Where Temple's bound loses for ¹Σ⁺, ³Σ⁺, ³Π and ¹Π in BeHe⁴⁺ at R = 0.8 bohr

Two electrons move in the continuum around fixed nuclei: Be and He are a distance R apart, where R = 0.8. In atomic units Ĥ = h₁ + h₂ + 1/r₁₂, with h = −∇²/2 − 4/r_Be − 2/r_He. Energies omit the nuclear repulsion, 8/0.8 = 10. The point group is C∞v, of whose rotations about the z axis only multiples of 45° are used to sort the states. In each of the sectors ¹Σ⁺ (totally symmetric), ³Σ⁺, ³Π (transforming like x) and ¹Π, the levels are E₀ ≤ E₁ ≤ …, with each multiplet counted once. How is a trial function's residual spread over kinetic energy, and what does weighting it gain?

Bounds are rounded outwards (lower ones and ρ down, upper ones up), and gaps and percentages come from the printed numbers. Gaps, w and w·m are rounded up, and shares of ‖r‖² down.

Certified lower bounds on the levels of h include −10.601 (1σ), −5.542 (2σ), −3.791 (1π), −3.304 (3σ), −2.201 (4σ), −2.043 (2π) and −1.787 (3π). Their sums bound the levels of Ĥ, as the repulsion is positive. Bazley's projection, 1/r₁₂ ≥ (Q r₁₂ Q)⁻¹ with Q spanned by the pairs of 47 orbitals, restores part of it:

sector | some low configurations without repulsion | Bazley's E₀ ≥ | Bazley's E₁ ≥
¹Σ⁺ | (1σ)² −21.202, 1σ 2σ −16.143, 1σ 3σ −13.905 | −19.030 | −14.741
³Σ⁺ | 1σ 2σ −16.143, 1σ 3σ −13.905, 1σ 4σ −12.802 | −15.058 | −13.085
³Π | 1σ 1π −14.392, 1σ 2π −12.644, 1σ 3π −12.388 | −13.405 | −12.037
¹Π | 1σ 1π −14.392, 1σ 2π −12.644, 1σ 3π −12.388 | −13.290 | −12.028

For a normalized ψ of K symmetrized correlated Gaussians, λ = ⟨Ĥ⟩ is an upper bound and r = (Ĥ − λ)ψ is the residual. If λ < ρ ≤ E₁, then (Ĥ − E₀)(Ĥ − ρ) ≥ 0, which gives Temple's E₀ ≥ λ − ‖r‖²/(ρ − λ). Even with half its kinetic energy, h is certified to stay above −19.1. So with T the electrons' kinetic energy and any s > 0, Ĥ + c ≥ (T + s)/2 for c = 38.2 + s/2. Dividing the product by Ĥ + c discounts the residual's short wavelengths, and gives the weighted bound E₀ ≥ λ − μ(ρ + c)/(ρ − λ) for a certified μ ≥ 2⟨r|(T + s)⁻¹|r⟩. Both norms are rounded up far enough to cover the rounding of λ.

Both norms come from m(t) = ⟨r|exp(−tT)|r⟩, in which kinetic energies above about 1/t are damped: ‖r‖² = m(0), and μ must be at least 2∫exp(−st)m(t)dt over t > 0. That integrand is convex, so trapezoids overestimate it, and any μ ≥ Σ w·m will do. The weight w is exp(−st) times the lengths of the intervals beside t, with 2/s for the unbounded one. Each sector's first table has m for several bases, and that sum for the largest, all rounded up. Its second compares some smaller bases' gaps with their error, estimated by the height δ of their λ above the best one.

¹Σ⁺ has ρ = −14.741, s = 10 and c = 43.2:

t | m, K = 16 | m, K = 64 | m, K = 256 | w | w·m
0 | 25.7 | 3.89 | 0.958 | 5.00×10⁻⁸ | 4.79×10⁻⁸
5×10⁻⁸ | not computed | not computed | 0.230 | 2.00×10⁻⁷ | 4.60×10⁻⁸
2×10⁻⁷ | not computed | not computed | 0.0564 | 9.50×10⁻⁷ | 5.36×10⁻⁸
1×10⁻⁶ | not computed | not computed | 0.00803 | 4.80×10⁻⁶ | 3.86×10⁻⁸
5×10⁻⁶ | not computed | 0.312 | 0.00184 | 1.90×10⁻⁵ | 3.50×10⁻⁸
2×10⁻⁵ | 10.0 | 0.135 | 0.000739 | 9.50×10⁻⁵ | 7.03×10⁻⁸
0.0001 | 3.58 | 0.0420 | 0.000250 | 0.000480 | 1.20×10⁻⁷
0.0005 | 1.28 | 0.0120 | 7.97×10⁻⁵ | 0.00190 | 1.52×10⁻⁷
0.002 | 0.422 | 0.00343 | 2.54×10⁻⁵ | 0.00932 | 2.37×10⁻⁷
0.01 | 0.0820 | 0.000655 | 4.79×10⁻⁶ | 0.0435 | 2.09×10⁻⁷
0.05 | 0.0134 | 7.93×10⁻⁵ | 4.39×10⁻⁷ | 0.116 | 5.10×10⁻⁸
0.2 | 0.00192 | 1.10×10⁻⁵ | 3.92×10⁻⁸ | 0.0474 | 1.86×10⁻⁹

The sum is at most 1.07×10⁻⁶. With μ = 1.07×10⁻⁶ and λ = −18.90224665 the gap is 1.07×10⁻⁶·28.459/4.16124665 ≤ 0.00000732, against Temple's 0.958/4.16124665 ≤ 0.231. So E₀ ∈ [−18.90225397, −18.90224665].

K | λ | δ | ‖r‖² | μ | Temple gap/δ | weighted gap/δ
1 | −17.398 | 1.50 | 133 | 2.56 | 33 | 18
2 | −18.463 | 0.439 | 118 | 0.796 | 72 | 14
4 | −18.742 | 0.160 | 81.6 | 0.308 | 127 | 14
8 | −18.862 | 0.0402 | 42.4 | 0.0819 | 256 | 14

³Σ⁺ has ρ = −13.085, s = 10 and c = 43.2:

t | m, K = 16 | m, K = 64 | m, K = 256 | w | w·m
0 | 25.8 | 4.99 | 0.821 | 2.00×10⁻⁷ | 1.65×10⁻⁷
2×10⁻⁷ | not computed | not computed | 0.0922 | 1.00×10⁻⁶ | 9.22×10⁻⁸
1×10⁻⁶ | not computed | not computed | 0.0195 | 4.80×10⁻⁶ | 9.36×10⁻⁸
5×10⁻⁶ | not computed | 0.863 | 0.00647 | 1.90×10⁻⁵ | 1.23×10⁻⁷
2×10⁻⁵ | not computed | 0.286 | 0.00236 | 9.50×10⁻⁵ | 2.25×10⁻⁷
0.0001 | 6.94 | 0.0849 | 0.000843 | 0.000480 | 4.05×10⁻⁷
0.0005 | 2.58 | 0.0257 | 0.000341 | 0.00190 | 6.48×10⁻⁷
0.002 | 0.870 | 0.00871 | 0.000140 | 0.00932 | 1.31×10⁻⁶
0.01 | 0.199 | 0.00219 | 3.21×10⁻⁵ | 0.0435 | 1.40×10⁻⁶
0.05 | 0.0291 | 0.000267 | 3.09×10⁻⁶ | 0.116 | 3.59×10⁻⁷
0.2 | 0.00452 | 2.81×10⁻⁵ | 2.69×10⁻⁷ | 0.0474 | 1.28×10⁻⁸

The sum is at most 4.84×10⁻⁶. With μ = 4.84×10⁻⁶ and λ = −15.0457622 the gap is 4.84×10⁻⁶·30.115/1.9607622 ≤ 0.0000744, against Temple's 0.821/1.9607622 ≤ 0.419. So E₀ ∈ [−15.0458366, −15.0457622].

K | λ | δ | ‖r‖² | μ | Temple gap/δ | weighted gap/δ
4 | −14.775 | 0.271 | 64.5 | 0.342 | 141 | 22
8 | −14.961 | 0.0848 | 47.2 | 0.165 | 297 | 31
16 | −15.031 | 0.0148 | 25.8 | 0.0312 | 896 | 33
32 | −15.0439 | 0.00186 | 11.6 | 0.00413 | 3184 | 34
64 | −15.04561 | 0.000152 | 4.99 | 0.000367 | 16744 | 37

³Π has ρ = −12.037, s = 10 and c = 43.2 (its Gaussians also reach ³Φ, which Bazley's bound puts above −11.491):

t | m, K = 16 | m, K = 64 | m, K = 256 | w | w·m
0 | 16.2 | 3.00 | 1.14 | 1.00×10⁻⁶ | 1.14×10⁻⁶
1×10⁻⁶ | not computed | not computed | 0.0561 | 5.00×10⁻⁶ | 2.81×10⁻⁷
5×10⁻⁶ | not computed | 0.327 | 0.0135 | 1.90×10⁻⁵ | 2.57×10⁻⁷
2×10⁻⁵ | not computed | 0.130 | 0.00469 | 9.50×10⁻⁵ | 4.46×10⁻⁷
0.0001 | 2.22 | 0.0423 | 0.00197 | 0.000480 | 9.46×10⁻⁷
0.0005 | 0.626 | 0.0139 | 0.000845 | 0.00190 | 1.61×10⁻⁶
0.002 | 0.264 | 0.00528 | 0.000370 | 0.00932 | 3.45×10⁻⁶
0.01 | 0.0794 | 0.00158 | 0.000111 | 0.0435 | 4.83×10⁻⁶
0.05 | 0.0135 | 0.000247 | 1.80×10⁻⁵ | 0.116 | 2.09×10⁻⁶
0.2 | 0.00181 | 3.28×10⁻⁵ | 2.22×10⁻⁶ | 0.0474 | 1.06×10⁻⁷

The sum is at most 1.52×10⁻⁵. With μ = 1.52×10⁻⁵ and λ = −13.393845 the gap is 1.52×10⁻⁵·31.163/1.356845 ≤ 0.000350, against Temple's 1.14/1.356845 ≤ 0.841. So E₀ ∈ [−13.394195, −13.393845].

K | λ | δ | ‖r‖² | μ | Temple gap/δ | weighted gap/δ
1 | −12.089 | 1.30 | 68.0 | 1.83 | 1006 | 844
2 | −13.016 | 0.378 | 70.1 | 0.574 | 189 | 48
4 | −13.265 | 0.129 | 50.1 | 0.205 | 316 | 40
8 | −13.361 | 0.0328 | 31.6 | 0.0571 | 728 | 41

¹Π has ρ = −12.028, s = 10 and c = 43.2 (its Gaussians also reach ¹Φ, which Bazley's bound puts above −11.491):

t | m, K = 16 | m, K = 64 | m, K = 256 | w | w·m
0 | 18.5 | 3.40 | 1.24 | 1.00×10⁻⁶ | 1.24×10⁻⁶
1×10⁻⁶ | not computed | not computed | 0.0647 | 5.00×10⁻⁶ | 3.24×10⁻⁷
5×10⁻⁶ | not computed | 0.398 | 0.0209 | 1.90×10⁻⁵ | 3.98×10⁻⁷
2×10⁻⁵ | not computed | 0.175 | 0.00974 | 9.50×10⁻⁵ | 9.26×10⁻⁷
0.0001 | 3.03 | 0.0771 | 0.00351 | 0.000480 | 1.69×10⁻⁶
0.0005 | 0.797 | 0.0236 | 0.00118 | 0.00190 | 2.25×10⁻⁶
0.002 | 0.332 | 0.00755 | 0.000451 | 0.00932 | 4.21×10⁻⁶
0.01 | 0.0945 | 0.00198 | 0.000120 | 0.0435 | 5.22×10⁻⁶
0.05 | 0.0162 | 0.000337 | 1.83×10⁻⁵ | 0.116 | 2.13×10⁻⁶
0.2 | 0.00269 | 5.87×10⁻⁵ | 2.28×10⁻⁶ | 0.0474 | 1.09×10⁻⁷

The sum is at most 1.85×10⁻⁵. With μ = 1.85×10⁻⁵ and λ = −13.261657 the gap is 1.85×10⁻⁵·31.172/1.233657 ≤ 0.000468, against Temple's 1.24/1.233657 ≤ 1.01. So E₀ ∈ [−13.262125, −13.261657].

K | λ | δ | ‖r‖² | μ | Temple gap/δ | weighted gap/δ
2 | −12.891 | 0.371 | 72.3 | 0.578 | 226 | 56
4 | −13.134 | 0.128 | 51.0 | 0.205 | 360 | 45
8 | −13.228 | 0.0337 | 32.5 | 0.0616 | 804 | 47
32 | −13.2606 | 0.00106 | 8.19 | 0.00208 | 6268 | 50

At most 2.72 m(t) of ‖r‖² can lie at kinetic energies T < 1/t, so the rest lies higher. That share is shown for the largest basis, using a lower bound on its ‖r‖². The table also gives the factors by which the error and the two norms fall as K grows, and the enclosure's width relative to the ionization energy (the ion's ground energy, from a separate trial function, less this level's upper bound: −10.599 + 18.902 = 8.303 for ¹Σ⁺, −10.599 + 15.045 = 4.446 for ³Σ⁺, −10.599 + 13.393 = 2.794 for ³Π, −10.599 + 13.261 = 2.662 for ¹Π).

sector | share of ‖r‖² | K | δ falls by | μ by | ‖r‖² by | width | seconds for the largest basis
¹Σ⁺ | 1 − 2.72·0.0564/0.954 ≥ 83% at T > 5000000 | 2 → 8 | 11 | 9.7 | 2.8 | 0.000088% | 49
³Σ⁺ | 1 − 2.72·0.0195/0.819 ≥ 93% at T > 1000000 | 16 → 64 | 97 | 85 | 5.2 | 0.0017% | 45
³Π | 1 − 2.72·0.0561/1.12 ≥ 86% at T > 1000000 | 2 → 8 | 12 | 10 | 2.2 | 0.013% | 62
¹Π | 1 − 2.72·0.0647/1.22 ≥ 85% at T > 1000000 | 4 → 32 | 121 | 99 | 6.2 | 0.018% | 60